A Delsarte–Yudin test of the axes through an eigenspace embedding of the point graph of a generalized hexagon of order (2, 1) as a ground state of 1/r³ on ℝP⁷

N = 21 undirected axes in ℝ⁸ act as classical particles. Two at an angle θ have the distance r = sin θ. The energy E sums 1/r³ over all 210 pairs, and E₀ is its minimum. The candidate is the axes through the vertices of the point graph of a generalized hexagon of order (2, 1), which is distance-regular with intersection array {4, 2, 2; 1, 1, 2}, projected on the eigenspace −2 of its adjacency matrix and normalized.

Bounds are rounded outwards (lower ones down, upper ones up). Unlike other decimals, differences from a bound (also as percentages) use its printed value, and shares of the slack are rounded so that they add up.

A vertex has 4, 8, 8 others at graph distances 1, 2, 3. The eigenvalue equation for the inner products t_i at distance i reads 4t₁ = −2, 1 + t₁ + 2t₂ = −2t₁, t₁ + t₂ + 2t₃ = −2t₂, so they are −1/2, 1/4, −1/8. Their squares sum to 21/8 over all vertices, which confirms the dimension 21/(21/8) = 8. For axes these inner products are squared.

With t = cos²θ, a pair has f(t) = 1/(1 − t)^(3/2). The zonal polynomials of ℝP⁷ are P₁ = (8t − 1)/7, P₂ = (40t² − 20t + 1)/21, P₃ = (896t³ − 840t² + 180t − 5)/231, P₄ = (3840t⁴ − 5376t³ + 2240t² − 280t + 5)/429, P₅ = (22528t⁵ − 42240t⁴ + 26880t³ − 6720t² + 560t − 7)/1001, … Decimals are calculated from unrounded values, and then rounded.
t | partners n | f | P₁ | P₂ | P₃ | P₄ | P₅
1/64 | 8 | 1.0239 | −1/8 | 17/512 | −233/22528 | 2287/851968 | 0.00020921
1/16 | 8 | 1.10165 | −1/14 | −1/224 | 17/1232 | −427/36608 | 3937/512512
1/4 | 4 | 1.5396 | 1/7 | −1/14 | 1/154 | 2/143 | −10/1001
So E/N = ½ Σ n f = 11.5814. The candidate's structure factors S_k = 1 + Σ n P_k are S₁ = 0, S₂ = 423/448, S₃ = 2967/2816, S₄ = 0.98411, S₅ = 1.0232, so it's a 1-design. Any configuration's S_k are sums of squares, and for h = Σ c_k P_k,
2E/N = 21c₀ − h(1) + Σ n (f − h) + Σ_(k≥1) c_k S_k.
A bound needs h ≤ f and c₁, c₂, … ≥ 0.

Interpolating f at its own 1/64, 1/64, 1/16, 1/16, 1/4, 1/4 gives Newton coefficients 1.0239, 1.56023, 2.09754, 2.62095, 4.03929, 6.02812, and h = 1.33213 + 3.39672 P₁ + 4.44114 P₂ + 3.38548 P₃ + 1.4404 P₄ + 0.267851 P₅. It proves E₀/N ≥ 6.855, and misses the candidate by (c₂S₂ + c₃S₃ + c₄S₄ + c₅S₅)/2 ≈ 4.73.

With S₁ = 0 the 20 partners have the mean t = 13/160, so Jensen's inequality suggests a tangent nearby. At t = 1/10, f = 1.17121 and f′ = 1.95202, so the tangent is h = 1.22001 + 1.70802 P₁. The slack f − h = (t − 1/10)² f⁽²⁾(ξ)/2 is nonnegative, like every derivative of f. Hence E₀/N ≥ (21c₀ − h(1))/2 ≈ (21 × 1.22001 − 2.92803)/2, and
11.346 ≤ E₀/N ≤ 11.582.

These bounds differ by 0.236, which is 12% of the 2.00 saved over random positions. Of the slack, 29.6% comes from t = 1/64, 6.2% from t = 1/16 and 64.2% from t = 1/4. The candidate is not a ground state: numerical descent reaches a verified E/N ≤ 11.380, which is below the candidate's E/N by 0.201, or 85% of the gap. So 11.346 ≤ E₀/N ≤ 11.380.